Delsarte–Yudin bounds for 16 pure states on ℂP² with the flat-topped repulsion exp(−(r/0.6)⁴)

N = 16 pure states of a system with 3 levels act as classical particles. Unit vectors x and y have the distance r = √(1 − |⟨x,y⟩|²). The energy E sums exp(−(r/0.6)⁴) over all 120 pairs, and E₀ is its minimum. Particles may coincide.

Bounds are rounded outwards (lower ones down, upper ones up). Gaps and the slack on the trial come from the printed bounds, and shares of the slack are rounded so that they add up.

Write exp(−(r/0.6)⁴) as f(t), with t = |⟨x,y⟩|². The zonal polynomials of ℂP² are P₁ = (3t − 1)/2, P₂ = (10t² − 8t + 1)/3, P₃ = (35t³ − 45t² + 15t − 1)/4, P₄ = (126t⁴ − 224t³ + 126t² − 24t + 1)/5, P₅ = (462t⁵ − 1050t⁴ + 840t³ − 280t² + 35t − 1)/6, … By the addition theorem, each structure factor S_k = 1 + (1/8) Σ_pairs P_k(t) is a sum of squares. For h = Σ c_k P_k,
E = 128 c₀ − 8 h(1) + Σ_pairs (f − h) + 8 Σ_(k≥1) c_k S_k,
so E₀ ≥ 128 c₀ − 8 h(1) if h ≤ f and c₁, c₂, … ≥ 0. Numerically f = 0.130 + 0.541 P₁ + 0.544 P₂ + 0.0726 P₃ − 0.200 P₄ − 0.119 P₅ + 0.00272 P₆ + … The negative P₄ term rules out h = f.

Linear programs find h, and interval arithmetic proves h ≤ f. The dual optimum (uncertified) gives a particle w partners at each contact point t, and its first negative S_k shows the least degree worth trying next.
degree | t (w) with w ≥ 0.01 | f(t) | lower bound | next S_k ≤ −0.002 (k ≤ 20) | seconds
1 | 0.289 (15) | 0.02 | 2.42 | S₂ = −1.4 | 0.05
2 | 0 (3.7), 0.385 (11.3) | 0.0004, 0.054 | 4.864 | S₅ = −0.10 | 0.04
5 | 0.005 (3.8), 0.386 (11.2) | 0.0005, 0.055 | 4.898 | – | 0.06

The best of 300 descents has, numerically, 6 kinds of site (6 + 3 + 3 + 2 + 1 + 1), with t from 0 to 0.449. Its S_k start 0.0065, 0.032, 0.47, 2.4, 0.26, 0.97. Its verified energy gives 4.898 ≤ E₀ ≤ 5.283. Relative to the upper bound, the gap is 54% at degree 1, 7.9% at 2 and 7.3% at 5.

A short certificate is exactly
h = 0.0838 + 0.361 P₁ + 0.29 P₂,
with h ≤ f proved on 11 subintervals. It has h(1) = 0.7348 against f(1) = 1, so E₀ ≥ 4.848. Its slack on the trial is 0.435. From unrounded values, the S_k supply 21.5% of that, including S₁ (4.3%) and S₂ (17.2%). The table shares out the rest, assigning the trial's pairs to the nearest local minimum of f − h.
t | P₁, P₂ | f | h | pairs | share of slack
0 | −0.5, 0.333 | 0.0004 | −3×10⁻⁵ | 33 | 34.5%
0.385 | 0.078, −0.199 | 0.0540 | 0.0540 | 87 | 44.0%
1 | 1, 1 | 1.0000 | 0.7348 | 0 | 0%

The same h gives E₀ ≥ 0.0419N² − 0.3674N for every N.
N | lower | upper
14 | 3.068 | 3.468
15 | 3.916 | 4.341
16 | 4.848 | 5.283
17 | 5.863 | 6.291
18 | 6.962 | 7.524